Sum-rule bounds on the frontier π polarizability of benzoxazole

Benzoxazole, C₇H₅NO, has the SMILES c1ccc2ocnc2c1, whose order numbers its heavy atoms. It is held planar, with these (y, z) in Å: C1 (0.73, −1.76), C2 (−0.67, −1.79), C3 (−1.43, −0.61), C4 (−0.69, 0.57), O5 (−1.15, 1.87), C6 (−0.01, 2.61), N7 (1.11, 1.96), C8 (0.71, 0.62), C9 (1.45, −0.56). Hydrogens lie on the outer bisectors, with C–H = 1.09 Å. Ĥ is the Coulomb Hamiltonian of 8 of its 10 valence π electrons (54 electrons in all are frozen) in 8 orbitals: π₂² π₃² π₄² π₅² of Hartree–Fock (RHF) in 6-31G, and the 4 virtual π combinations closest to the STO-3G space. Its rounded integrals define a finite-basis problem, not the continuum one. Energies are in Eh, with totals counted from E(RHF) = −397.109 Eh. The Fock levels are π₂ −0.511, π₃ −0.465 (39% on N7), π₄ −0.343 (31% on C1), π₅ −0.330 (26% on C2), π₆ 0.173 (29% on C6), π₇ 0.218 (32% on C4), π₈ 0.274 (28% on N7) and π₉ 0.444 (19% on C8). Percentages are uncertified weights of orbitals on atoms and, below, of vectors in excitations i → a of the RHF determinant (only the largest are listed).

ψ is the lowest of 1764 ¹A′ states (in Cs). An excited state n, at ω above it, has strength s = |⟨n|Z|ψ⟩|², where Z sums the electrons' coordinates. Bound α_zz = 2Σs/ω, and likewise α_yy, in atomic units, from the sums m_k = Σsωᵏ, which are expectation values in ψ, and a sharp floor under ω. Bounds are rounded outwards. Widths are taken from the printed bounds; other table entries, intermediate steps and diagnostics use unrounded values.

Z takes ψ into 1763 excited ¹A′ states, as 45% π₅ → π₆, 28% π₄ → π₇ and 4.6% π₄ → π₆. The lowest (36% π₄ → π₆) has ω ≥ Δ = 0.230. Both ψ and Δ come from an untimed diagonalization, and are then verified. The sums are m₀ = 6.82358, m₁ = 2.74164, m₂ = 1.14827 and m₃ = 0.518532. Putting every ω at Δ gives Unsöld's α_zz ≤ 2m₀/Δ = 13.647/0.230 ≈ 59.4. The mean is a₁ = m₁/m₀ = 0.40179, so by convexity α_zz ≥ 13.647/0.40179 ≈ 33.9. With the variance b₁² = m₂/m₀ − a₁² ≈ 0.00685, the worst case is a 2×2 matrix with elements a₁, b₁ and a* that has one level at Δ. That needs a* = 0.230 + 0.00685/(0.40179 − 0.230) ≈ 0.270, so α_zz ≤ 13.647/(0.40179 − 0.00685/0.2698) ≈ 36.3. From m₃ the true element is a₂ ≈ 0.8221, and 13.647/(0.40179 − 0.00685/0.8221) ≈ 34.68 is a lower bound again. In general the sums through m_2k fix k Lanczos steps, and α_zz = 2m₀/(a₁ − b₁²/(a₂ − b₂²/…)). As the derivatives of 1/ω alternate in sign, this is too low when cut off after a_k (Gauss), and too high when closed by the a* that puts a pole at Δ (Radau):
k | a_k | b_k | a* | α_zz ≥ | ≤ | width/middle
1 | 0.4018 | 0.08274 | 0.2698 | 33.9 | 36.3 | 6.8%
2 | 0.8221 | 0.2845 | 0.3765 | 34.68 | 34.95 | 0.78%
3 | 0.9020 | 0.4526 | 0.6198 | 34.774 | 34.839 | 0.19%
4 | 1.173 | 0.5174 | 0.7134 | 34.800 | 34.818 | 0.052%
5 | 1.519 | 0.6325 | 0.7267 | 34.8060 | 34.8110 | 0.014%

The 5 steps take 14 ms. At k = 2, Gauss puts the rounded strengths 6.586 at 0.386 and 0.237 at 0.838, and Radau 0.317 at 0.230, 6.392 at 0.400 and 0.116 at 0.970. The uncertified spectrum's main lines are 0.657 at 0.321 (29% π₅ → π₆), 0.815 at 0.388 (20% π₄ → π₆) and 3.06 at 0.400 (49% π₄ → π₇). Radau's pole at Δ gives 7.9% of its bound, but the real level only 0.34% of α_zz. The upper side has 53% of the unrounded slack. The oscillator strengths sum to 2m₁ = 5.48, against 8 active electrons.

Y takes ψ into 1763 excited ¹A′ states, as 25% π₄ → π₆, 24% π₅ → π₇ and 11% π₃ → π₈. The lowest (36% π₄ → π₆) has ω ≥ Δ = 0.230. Here m₀ = 6.243, so α_yy ≤ 12.49/0.230 ≈ 55, and then:
k | a_k | b_k | a* | α_yy ≥ | ≤ | width/middle
1 | 0.4658 | 0.09982 | 0.2722 | 26.8 | 29.1 | 8.2%
2 | 0.7269 | 0.2811 | 0.4038 | 27.61 | 27.93 | 1.2%
3 | 0.9402 | 0.3805 | 0.4999 | 27.725 | 27.785 | 0.22%

By each table's last row, the difference α_zz − α_yy lies in [7.0210, 7.0860], and its sign is settled at k = 1. At a frequency ν < 0.230, 2/ω becomes 1/(ω − ν) + 1/(ω + ν). At k = 5, the ν² coefficient of α_zz lies in [236.9, 238.0], and α_zz(ν) in:
ν | k = 1 | k = 2 | k = 5
0.069 | [34.9, 38.0] | [35.81, 36.21] | [35.973, 35.986]
0.14 | [38.6, 45.7] | [39.8, 41.1] | [40.209, 40.282]
0.21 | [46.7, 99.6] | [49.0, 61.0] | [50.1, 52.0]